Barta and Temple with polynomials for a Coulomb-plus-linear potential in a ball

(a) A particle in the unit ball, with ψ = 0 on the boundary, has H = −∇² + V with V = −1/r − 2r (ħ²/2m = 1). E₀ is its lowest energy. Enclose E₀.
(b) As in (a), with V = −3/r − 2r.
(c) As in (a), with V = −6/r − 2r.

Bounds are rounded outwards (lower ones down, upper ones up), the second level without V is rounded down, and energy variances are rounded up. Gaps and percentages come from the rounded numbers as printed.

(a) The ground state has no node, so work among radial states. Here ∇²ψ = ψ″ + 2ψ′/r, with weight r².

If ψ > 0 inside, Barta's inequality gives E₀ ≥ inf U, where U = Hψ/ψ.

For ψ = (1 − r)(1 − r/3) = 1 − 4r/3 + r²/3, Hψ = 5/(3r) − 2/3 − 7r/3 + 8r²/3 − 2r³/3, and
  r(3 − r)(1 − r)(U − 19/4) = 5 − 65r/4 + 12r² + 13r³/4 − 2r⁴ = (r − 1/2)²[(1 − r)(3/4 + 2r) + 11/32] + (405/32)(r − 11/18)² ≥ 0
so E₀ ≥ 19/4 = 4.75.

For ψ = (1 − r)(1 + r/2 − 2r²/3) = 1 − r/2 − 7r²/6 + 2r³/3, Hψ = 15/2 − 53r/6 + r²/3 + 7r³/3 − 4r⁴/3, and
  (6 + 3r − 4r²)(U − 31/5) = 39/5 − 133r/5 + 94r²/5 + 8r³ = (r − 1/2)²(91/4 + 8r) + (81/20)(r − 13/18)² ≥ 0
so E₀ ≥ 31/5 = 6.2.

Without V the second level of this sector is 4π² > 39. As for hydrogen, −(1/10)∇² − 1/r ≥ −(1/2)²/(1/10) = −5/2, which leaves 9/10 of the kinetic energy. As
  V + 1/r + 2 = 2 − 2r = 2(1 − r) ≥ 0
H's second level is E₁ ≥ 351/10 − 5/2 − 2 > 30 = ρ. If E₁ ≥ ρ, then (H − E₀)(H − ρ) ≥ 0, so a state of mean energy η < ρ and variance σ² gives Temple's bounds η − σ²/(ρ − η) ≤ E₀ ≤ η.

For ψ = 1 − 3r/5 − r² + 3r³/5, (H − 6)ψ = 1/(5r) + 3/5 − 23r/5 + 33r²/5 − 8r³/5 − 6r⁴/5. Averaging over the normalized measure, ⟨rⁿ⟩ = 3/(n + 3). Then
  ‖ψ‖² = ⟨1 − 6r/5 − 41r²/25 + 12r³/5 + 7r⁴/25 − 6r⁵/5 + 9r⁶/25⟩ = 1 − 9/10 − 123/125 + 6/5 + 3/25 − 9/20 + 3/25 = 53/500
  (ψ, (H − 6)ψ) = ⟨1/(5r) + 12/25 − 129r/25 + 222r²/25 − 3r³/5 − 48r⁴/5 + 157r⁵/25 + 6r⁶/25 − 18r⁷/25⟩ = 3/10 + 12/25 − 387/100 + 666/125 − 3/10 − 144/35 + 471/200 + 2/25 − 27/125 = 299/7000
  ‖(H − 6)ψ‖² = ⟨1/(25r²) + 6/(25r) − 37/25 − 72r/25 + 711r²/25 − 1578r³/25 + 1421r⁴/25 − 252r⁵/25 − 332r⁶/25 + 96r⁷/25 + 36r⁸/25⟩ = 3/25 + 9/25 − 37/25 − 54/25 + 2133/125 − 789/25 + 609/25 − 189/50 − 332/75 + 144/125 + 108/275 = 347/8250
so η = 6 + (299/7000)/(53/500) = 4751/742 and σ² = (347/8250)/(53/500) − (299/742)² < 0.235. Thus E₀ ≥ 4751/742 − 0.235/(30 − 4751/742) > 6.3930.

So 6.3930 ≤ E₀ ≤ 6.4030, a gap of 0.10% of the kinetic energy (9.90). Numerically (uncertified) E₀ ≈ 6.39945. On the same scale the lower bounds 4.7500, 6.2000 and 6.3930 miss it by 17%, 2.0% and 0.065%, and the upper by 0.036%.

(b) For ψ = (1 − r)(1 − r/2) = 1 − 3r/2 + r²/2, Hψ = 3/2 − 7r/2 + 3r² − r³, and
  (2 − r)(U − 7/8) = 5/4 − 25r/8 + 2r² = 2(r − 25/32)² + 15/512 ≥ 0
so E₀ ≥ 7/8 = 0.875.

For ψ = (1 − r)(1 − r/2 + r²/50) = 1 − 3r/2 + 13r²/25 − r³/50, Hψ = 69/50 − 83r/25 + 153r²/50 − 26r³/25 + r⁴/25, and
  (1 − r)(50 − 25r + r²)(U − 14/15) = 67/3 − 96r + 1931r²/15 − 766r³/15 + 2r⁴ = (r − 1/2)²[(1 − r)(706/15 − 2r) + 5542/465] + (18769/930)(r − 84/137)² ≥ 0
so E₀ ≥ 14/15 > 0.93333.

As for hydrogen, −(1/4)∇² − 3/r ≥ −(3/2)²/(1/4) = −9, which leaves 3/4 of the kinetic energy. As
  V + 3/r + 2 = 2 − 2r = 2(1 − r) ≥ 0
H's second level is E₁ ≥ 117/4 − 9 − 2 > 18 = ρ.

For ψ = 1 − 3r/2 + r²/2, (H − 1)ψ = 1/2 − 2r + 5r²/2 − r³. Averaging over the normalized measure, ⟨rⁿ⟩ = 3/(n + 3). Then
  ‖ψ‖² = ⟨1 − 3r + 13r²/4 − 3r³/2 + r⁴/4⟩ = 1 − 9/4 + 39/20 − 3/4 + 3/28 = 2/35
  (ψ, (H − 1)ψ) = ⟨1/2 − 11r/4 + 23r²/4 − 23r³/4 + 11r⁴/4 − r⁵/2⟩ = 1/2 − 33/16 + 69/20 − 23/8 + 33/28 − 3/16 = 1/280
  ‖(H − 1)ψ‖² = ⟨1/4 − 2r + 13r²/2 − 11r³ + 41r⁴/4 − 5r⁵ + r⁶⟩ = 1/4 − 3/2 + 39/10 − 11/2 + 123/28 − 15/8 + 1/3 = 1/840
so η = 1 + (1/280)/(2/35) = 17/16 and σ² = (1/840)/(2/35) − (1/16)² = 13/768. Thus E₀ ≥ 17/16 − (13/768)/(18 − 17/16) = 863/813 > 1.06150.

So 1.06150 ≤ E₀ ≤ 1.06250, a gap of 0.0095% of the kinetic energy (10.5). Numerically (uncertified) E₀ ≈ 1.061937. On the same scale the lower bounds 0.87500, 0.93333 and 1.06150 miss it by 1.8%, 1.2% and 0.0042%, and the upper by 0.0054%.

(c) For ψ = (1 − r)(1 − 2r + 2r²) = 1 − 3r + 4r² − 2r³, Hψ = −6 − 2r + 18r² − 8r³ + 4r⁴, and
  (1 − r)(1 − 2r + 2r²)(U + 14) = 8 − 44r + 74r² − 36r³ + 4r⁴ = (r − 2/5)²[(1 − r)(144/5 − 4r) + 553/50] + (363/50)(r − 26/55)² ≥ 0
so E₀ ≥ −14.

As for hydrogen, −(1/2)∇² − 6/r ≥ −3²/(1/2) = −18, which leaves 1/2 of the kinetic energy. As
  V + 6/r + 2 = 2 − 2r = 2(1 − r) ≥ 0
H's second level is E₁ ≥ 39/2 − 18 − 2 > −1 = ρ.

For ψ = 1 − 5r/2 + 9r²/4 − 3r³/4, (H + 8)ψ = −1/r + 19/2 − 53r/2 + 55r²/2 − 21r³/2 + 3r⁴/2. Averaging over the normalized measure, ⟨rⁿ⟩ = 3/(n + 3). Then
  ‖ψ‖² = ⟨1 − 5r + 43r²/4 − 51r³/4 + 141r⁴/16 − 27r⁵/8 + 9r⁶/16⟩ = 1 − 15/4 + 129/20 − 51/8 + 423/112 − 81/64 + 3/16 = 53/2240
  (ψ, (H + 8)ψ) = ⟨−1/r + 12 − 105r/2 + 927r²/8 − 146r³ + 219r⁴/2 − 48r⁵ + 45r⁶/4 − 9r⁷/8⟩ = −3/2 + 12 − 315/8 + 2781/40 − 73 + 657/14 − 18 + 15/4 − 27/80 = −1/112
  ‖(H + 8)ψ‖² = ⟨1/r² − 19/r + 573/4 − 1117r/2 + 4983r²/4 − 1660r³ + 5365r⁴/4 − 657r⁵ + 771r⁶/4 − 63r⁷/2 + 9r⁸/4⟩ = 3 − 57/2 + 573/4 − 3351/8 + 14949/20 − 830 + 16095/28 − 1971/8 + 257/4 − 189/20 + 27/44 = 57/308
so η = −8 + (−1/112)/(53/2240) = −444/53 and σ² = (57/308)/(53/2240) − (20/53)² < 7.68. Thus E₀ ≥ −444/53 − 7.68/(−1 + 444/53) > −9.419.

So −9.419 ≤ E₀ ≤ −8.377, a gap of 7.7% of the kinetic energy (13.6). Numerically (uncertified) E₀ ≈ −8.4049. On the same scale the lower bounds −14.000 and −9.419 miss it by 41% and 7.5%, and the upper by 0.21%.